Testing the largest local energy for a quadratic-plus-quartic potential in two dimensions

(a) A particle in two dimensions has H = −∇² + V with V = r⁴/2 − 2r² (ħ²/2m = 1). E₀ is its lowest energy with angular momentum ℓ = 2. Writing ψ = r²e^(2iθ)f(r) makes f a radial function in 6 dimensions, with ∇²f = f″ + 5f′/r and weight r⁵. Let φ > 0 stand for f and have −φ′/φ = W, where W = −r². Prove or refute the claim E₀ ≤ sup Hφ/φ.
(b) As in (a), with V = r⁴ − 2r² and W = −3r²/2.
(c) As in (a), with V = 4r⁴ − 2r² and W = r − 3r².

Bounds are rounded outwards (lower ones down, upper ones up). Gaps and percentages come from the rounded numbers as printed.

(a) The local energy is U = Hφ/φ = V + div W − W², where div W = W′ + 5W/r. Here
  div W = −7r and W² = r⁴
  U = −r⁴/2 − 2r² − 7r
  −U = r⁴/2 + 2r² + 7r ≥ 0
so sup U ≤ 0. That would bound E₀ if φ were a trial state, but it is not normalizable.

The other half of Barta's inequality, E₀ ≥ inf U, holds for any other W too, and needs no decay. With W = ar, U = r⁴/2 − (a² + 2)r² + 6a, and inf U is largest near a = 0.999. For W = r,
  div W = 6 and W² = r²
  U = r⁴/2 − 3r² + 6
  U − 3/2 = r⁴/2 − 3r² + 9/2 = (1/2)(r² − 3)² ≥ 0
so E₀ ≥ 3/2 = 1.5. That exceeds 0, so the claim is false.

Upper bound. The state f = e^(−ar²/2) has ⟨rⁿ⁺²⟩/⟨rⁿ⟩ = (n + 6)/(2a), and kinetic energy 3a. So ⟨H⟩ = 3a + 6/a² − 6/a, which has a minimum near a = 1.18, and a = 4/3 gives E₀ ≤ 4 + 27/8 − 9/2 = 23/8 < 2.88.

So 1.50 ≤ E₀ ≤ 2.88, a gap of 30% of the height above the bottom of the well (4.56). Numerically (uncertified) E₀ ≈ 2.556. On the same scale the lower bound misses it by 23%, and the upper by 7.1%.

(b) Here
  div W = −21r/2 and W² = 9r⁴/4
  U = −5r⁴/4 − 2r² − 21r/2
  −U = 5r⁴/4 + 2r² + 21r/2 ≥ 0
so sup U ≤ 0. That would bound E₀ if φ were a trial state, but it is not normalizable.

With W = ar, U = r⁴ − (a² + 2)r² + 6a, and inf U is largest near a = 1.46. For W = 3r/2,
  div W = 9 and W² = 9r²/4
  U = r⁴ − 17r²/4 + 9
  U − 287/64 = r⁴ − 17r²/4 + 289/64 = (r² − 17/8)² ≥ 0
so E₀ ≥ 287/64 > 4.48. That exceeds 0, so the claim is false.

Upper bound. The state f = e^(−ar²/2) has ⟨rⁿ⁺²⟩/⟨rⁿ⟩ = (n + 6)/(2a), and kinetic energy 3a. So ⟨H⟩ = 3a + 12/a² − 6/a, which has a minimum near a = 1.67, and a = 5/3 gives E₀ ≤ 5 + 108/25 − 18/5 = 143/25 = 5.72.

So 4.48 ≤ E₀ ≤ 5.72, a gap of 19% of the height above the bottom of the well (6.56). Numerically (uncertified) E₀ ≈ 5.561. On the same scale the lower bound misses it by 16%, and the upper by 2.4%.

(c) Here
  div W = 6 − 21r and W² = 9r⁴ − 6r³ + r²
  U = −5r⁴ + 6r³ − 3r² − 21r + 6
  6 − U = 5r⁴ − 6r³ + 3r² + 21r = 5r²(r − 3/5)² + 6r²/5 + 21r ≥ 0
so sup U ≤ 6. That would bound E₀ if φ were a trial state, but it is not normalizable.

With W = ar, U = 4r⁴ − (a² + 2)r² + 6a, and inf U is largest near a = 2.66. For W = 3r,
  div W = 18 and W² = 9r²
  U = 4r⁴ − 11r² + 18
  U − 52/5 = 4r⁴ − 11r² + 38/5 = 4(r² − 11/8)² + 3/80 ≥ 0
so E₀ ≥ 52/5 = 10.4. That exceeds 6, so the claim is false.

Upper bound. The state f = e^(−ar²/2) has ⟨rⁿ⁺²⟩/⟨rⁿ⟩ = (n + 6)/(2a), and kinetic energy 3a. So ⟨H⟩ = 3a + 48/a² − 6/a, which has a minimum near a = 2.97, and a = 3 gives E₀ ≤ 9 + 16/3 − 2 = 37/3 < 12.34.

So 10.40 ≤ E₀ ≤ 12.34, a gap of 16% of the height above the bottom of the well (12.4). Numerically (uncertified) E₀ ≈ 12.177. On the same scale the lower bound misses it by 14%, and the upper by 1.3%.